Ternary alloy on the breathing pyrochlore lattice: how to share the energy among clusters

The infinite breathing pyrochlore lattice has sites (0,0,0), (2,2,0), (2,0,2), (0,2,2), repeated with periods (5,5,0), (5,0,5) and (0,5,5), with metric R² = x² + y² + z². Each site holds an atom X, Y or Z. An X or Y has the energy −μ, and a pair of them has V, labelled by its symmetry class and species. Z has no energy.

class | R² | example | pairs per site
1 | 8 | (0,0,0) to (2,2,0) | 3/2
2 | 18 | (−3,−3,0) to (0,0,0) | 3/2

Bound the ground-state energy per site, E₀, for (V₁_XX, V₁_YY, V₁_XY, V₂_XX, V₂_YY, V₂_XY, μ_X, μ_Y) = (3, 2, 1, 2, 1, −1, 3, 2), (6, 2, 5, 4, −2, −6, 7, 2) and (8, 2, 3, −4, 6, 6, 4, 10).

With θ and P the fractions of sites and of ordered pairs that hold those species, the energy per site is E = (3/2)V₁_XX P₁_XX + (3/2)V₁_YY P₁_YY + 3V₁_XY P₁_XY + (3/2)V₂_XX P₂_XX + (3/2)V₂_YY P₂_YY + 3V₂_XY P₂_XY − μ_X θ_X − μ_Y θ_Y. If a cluster's energy ε averages to E over its symmetry images, then E₀ ≥ min ε. Equal shares divide each coefficient by the number of such terms in the cluster. Optimized shares, from a linear program, move weight between terms that are congruent under the lattice's symmetries. Consistent marginals also allow differences of congruent products that are not in H, which average to zero too. Every bound is checked exactly on all states. The clusters need not be nested, and a site's letter also stands for its value.

sites | cluster | terms in θ_X, θ_Y, P₁_XX, P₁_YY, P₁_XY, P₂_XX, P₂_YY, P₂_XY | states up to symmetry
4 | a (−3,0,−3), b (−3,−3,0), c (0,0,0), d (0,2,2) | 4, 4, 1, 1, 2, 3, 3, 6 | 54
5 | a (0,−3,−3), b (−3,0,−3), c (−3,−3,0), d (0,0,0), e (2,2,0) | 5, 5, 1, 1, 2, 6, 6, 12 | 162
7 | a (0,−3,−3), b (−3,0,−3), c (−3,−3,0), d (0,0,0), e (2,2,0), f (2,0,2), g (0,2,2) | 7, 7, 6, 6, 12, 6, 6, 12 | 495

For (3, 2, 1, 2, 1, −1, 3, 2), take species Y where y + z ≡ 0 mod 5; species X for 4; otherwise species Z (4-site cell). Its moments (θ_X, θ_Y, P₁_XX, P₁_YY, P₁_XY, P₂_XX, P₂_YY, P₂_XY) are (1/4, 1/4, 0, 0, 1/12, 0, 0, 1/12), so E₀ ≤ −5/4. The table gives a lowest state of each cluster under equal shares, and its lower bounds. Gaps, in brackets, are relative to the ordering energy (a uniformly random configuration’s energy minus this one’s), −1/3 + 5/4 = 11/12. Consistent marginals gain nothing over optimized shares on these clusters.

sites | lowest state | equal | optimized
4 | XYZX | −5/2 (136%) | −5/3 (45%)
5 | XXYYZ | −9/4 (109%) | −3/2 (27%)
7 | XXYYZZX | −13/7 (66%) | −5/4

So E₀ = −5/4. On 4 sites equal shares pick XYZX, which, averaged over the cluster's symmetries, gives ⟨aʸbˣ⟩ = 1/2 but ⟨aˣcʸ⟩ = 0 (aˣ is 1 if a holds X, and otherwise 0), although these are congruent.

For (6, 2, 5, 4, −2, −6, 7, 2), take species Z at (2,7,−5), (0,−3,−3), (−3,0,−3), (−5,2,−3), (−3,−3,0), (0,0,0), (−8,2,0), (−5,5,0), (−5,−3,2), (−8,0,2), (12,0,2), (0,2,2), (−3,5,2), (−5,0,5), (−3,2,5), (0,5,5); species X at (0,−5,−5), (2,−3,−5), (−5,0,−5), (−3,2,−5), (2,−5,−3), (−5,−5,0), (−10,0,0), (10,0,0), (2,2,0), (12,2,0), (−3,7,0), (−3,−5,2), (2,0,2), (−10,2,2), (10,2,2), (−5,7,2), (2,7,5), (−3,0,7), (−5,2,7), (2,5,7), (0,7,7); otherwise species Y, with periods (10,10,−10), (5,5,20), (−5,20,5) (100-site cell). Its moments are (21/100, 63/100, 1/10, 31/50, 0, 0, 21/50, 21/100), so E₀ ≤ −501/100. Gaps, in brackets, are relative to the ordering energy, −5/3 + 501/100 = 1003/300. Consistent marginals gain nothing over optimized shares on these clusters.

sites | lowest state | equal | optimized
4 | XYYZ | −39/4 (142%) | −13/2 (45%)
5 | XXYYZ | −91/10 (122%) | −17/3 (20%)
7 | XXYYZZZ | −113/14 (92%) | −66/13 (2.0%)

So −66/13 ≤ E₀ ≤ −501/100. On 4 sites equal shares pick XYYZ, which gives ⟨aˣ⟩ = 1/2 but ⟨dˣ⟩ = 0.

For (8, 2, 3, −4, 6, 6, 4, 10), take species Y at (−3,0,−3), (2,5,−3), (0,0,0), (−3,5,2); species X at (5,−3,2), (2,0,2), (2,−3,5), (5,0,5); otherwise species Z, with periods (10,0,0), (0,10,0), (0,0,10) (16-site cell). Its moments are (1/4, 1/4, 0, 0, 1/12, 1/4, 1/24, 0), so E₀ ≤ −31/8. Gaps, in brackets, are relative to the ordering energy, 1/3 + 31/8 = 101/24. Consistent marginals gain nothing over optimized shares on these clusters.

sites | lowest state | equal | optimized
4 | XXXZ | −9 (122%) | −27/5 (36%)
5 | XXXXZ | −46/5 (127%) | −37/7 (34%)
7 | XXXXZYY | −64/7 (125%) | −31/8

So E₀ = −31/8.

The linear programs for the two largest clusters took 0.08 s on 5 sites and 0.2 s on 7 sites.